Matching powers in a factorization for a sextic potential in three dimensions

A particle in three dimensions has H = −∇² + V with V = 4r⁶ + 12r⁵ + 11r⁴ + 3r³ − 53r²/4 − 18r (ħ²/2m = 1). E₀ is its lowest energy with angular momentum ℓ = 1. Choose the factorization so as to cancel as much of V as possible. Does it give E₀ exactly?

Bounds are rounded outwards (lower ones down, upper ones up). Gaps and percentages come from the rounded numbers as printed.

Writing ψ = rYf(r), with Y a spherical harmonic, makes f a radial function in 5 dimensions, with ∇²f = f″ + 4f′/r and weight r⁴.

For real W(r), integrating ‖f′ + Wf‖² by parts gives H = A†A + U, with A = d/dr + W and U = V + div W − W², where div W = W′ + 4W/r (it is enough to treat f that vanish near r = 0). As A†A ≥ 0, E₀ ≥ inf U, and a number lies under U if the difference can be written with no negative term. Take W = ar³ + br² + kr, and cancel the coefficients in U of
  r⁶: 4 − a² = 0, take a = 2
  r⁵: 12 − 2ab = 12 − 4b = 0, so b = 3
  r⁴: −2ak − b² + 11 = 2 − 4k = 0, so k = 1/2

With W = 2r³ + 3r² + r/2,
  div W = 14r² + 18r + 5/2 and W² = 4r⁶ + 12r⁵ + 11r⁴ + 3r³ + r²/4
  U = r²/2 + 5/2
  U − 5/2 = r²/2 ≥ 0
so E₀ ≥ 5/2 = 2.5, though not with equality, as U isn't constant.

It pays to cancel less. For W = 23r³/15 + 59r²/15 + 3/(50r),
  div W = 161r²/15 + 118r/5 + 9/(50r²) and W² = 529r⁶/225 + 2714r⁵/225 + 3481r⁴/225 + 23r²/125 + 59r/125 + 9/(2500r²)
  U = 371r⁶/225 − 14r⁵/225 − 1006r⁴/225 + 3r³ − 4051r²/1500 + 641r/125 + 441/(2500r²)
  r²(U − 43/16) = 371r⁸/225 − 14r⁷/225 − 1006r⁶/225 + 3r⁵ − 4051r⁴/1500 + 641r³/125 − 43r²/16 + 441/2500 = (r − 1/2)²[(r − 1)²(371r⁴/225 + 1099r³/225 + 1447r²/300 + 1831r/450 + 659/960) + 4187r²/72000 + 1279r/36000] + 43r/12000 + 2297/480000 ≥ 0
so E₀ ≥ 43/16 > 2.68.

Upper bound. The mean energy of any trial state is at least E₀. The state f = e^(−a²r²/2) has ⟨rⁿ⁺²⟩/⟨rⁿ⟩ = (n + 5)/(2a²) and ⟨r⟩ = 8/(3√π·a), and kinetic energy 5a²/2. So ⟨H⟩ = 5a²/2 + 315/(2a⁶) + 384/(√π·a⁵) + 385/(4a⁴) + 24/(√π·a³) − 265/(8a²) − 48/(√π·a), which has a minimum near a = 2.19, and a = 7/3 gives E₀ ≤ 245/18 + 32805/33614 + 93312/(16807√π) + 4455/1372 + 648/(343√π) − 2385/392 − 144/(7√π) < 4.35.

So 2.68 ≤ E₀ ≤ 4.35, a gap of 11% of the height above the bottom of the well (15.7). Numerically (uncertified) E₀ ≈ 2.783. On the same scale the lower bounds 2.50 and 2.68 miss it by 1.8% and 0.66%, and the upper by 10%.